Diamagnetism and the Landau bound combined

(a) A particle in the plane has H = Π² + V, where Π = p − A and ħ = 2m = 1. The field curl A is B = r²/2 + 2, and V = 2r². Enclose its lowest energy E₀ over all angular momenta.
(b) As in (a), with B = r²/2 + 4.

Bounds are rounded outwards (lower ones down, upper ones up). Gaps and percentages come from the rounded numbers as printed.

(a) As [Π₁, Π₂] = iB, Π² − B is a square. By the diamagnetic inequality also Π² ≥ div W − W² for any radial field W, with div W = W′ + W/r. Mixing them in shares θ and 1 − θ gives H ≥ U = V + θB + (1 − θ)(div W − W²).

θ = 1 has U = 5r²/2 + 2, and so E₀ ≥ 2.

θ = 0 with W = 7r/5 has
  U = 2r² + (14/5 − 49r²/25) = r²/25 + 14/5
  U − 14/5 = r²/25 ≥ 0
so E₀ ≥ 14/5 = 2.8.

θ = 1/2 with W = 21r/10 has
  U = 2r² + (1/2)(r²/2 + 2) + (1/2)(21/5 − 441r²/100) = 9r²/200 + 31/10
  U − 31/10 = 9r²/200 ≥ 0
so E₀ ≥ 31/10 = 3.1.

Upper bound. Take A azimuthal, of size r³/8 + r. Radial states see the potential r⁶/64 + r⁴/4 + 3r². The state ψ = e^(−ar²/2) has ⟨rⁿ⁺²⟩/⟨rⁿ⟩ = (n + 2)/(2a), and kinetic energy a. So ⟨H⟩ = a + 3/(32a³) + 1/(2a²) + 3/a, which has a minimum near a = 1.90, and a = 2 gives E₀ ≤ 2 + 3/256 + 1/8 + 3/2 = 931/256 < 3.637.

So 3.100 ≤ E₀ ≤ 3.637, a gap of 21% of ⟨Π²⟩ (2.57). Numerically (uncertified) E₀ ≈ 3.6292. On the same scale the lower bounds 2.000, 2.800 and 3.100 miss it by 63%, 32% and 21%, and the upper by 0.30%.

(b) θ = 1 has U = 5r²/2 + 4, and so E₀ ≥ 4.

θ = 0 with W = 4r/3 has
  U = 2r² + (8/3 − 16r²/9) = 2r²/9 + 8/3
  U − 8/3 = 2r²/9 ≥ 0
so E₀ ≥ 8/3 > 2.666.

θ = 9/10 with W = 19r/4 has
  U = 2r² + (9/10)(r²/2 + 4) + (1/10)(19/2 − 361r²/16) = 31r²/160 + 91/20
  U − 91/20 = 31r²/160 ≥ 0
so E₀ ≥ 91/20 = 4.55.

Upper bound. Take A azimuthal, of size r³/8 + 2r. Radial states see the potential r⁶/64 + r⁴/2 + 6r². The state ψ = e^(−ar²/2) has ⟨rⁿ⁺²⟩/⟨rⁿ⟩ = (n + 2)/(2a), and kinetic energy a. So ⟨H⟩ = a + 3/(32a³) + 1/a² + 6/a, which has a minimum near a = 2.61, and a = 5/2 gives E₀ ≤ 5/2 + 3/500 + 4/25 + 12/5 = 2533/500 = 5.066.

So 4.550 ≤ E₀ ≤ 5.066, a gap of 12% of ⟨Π²⟩ (4.29). Numerically (uncertified) E₀ ≈ 5.0597. On the same scale the lower bounds 4.000, 2.666 and 4.550 miss it by 25%, 56% and 12%, and the upper by 0.15%.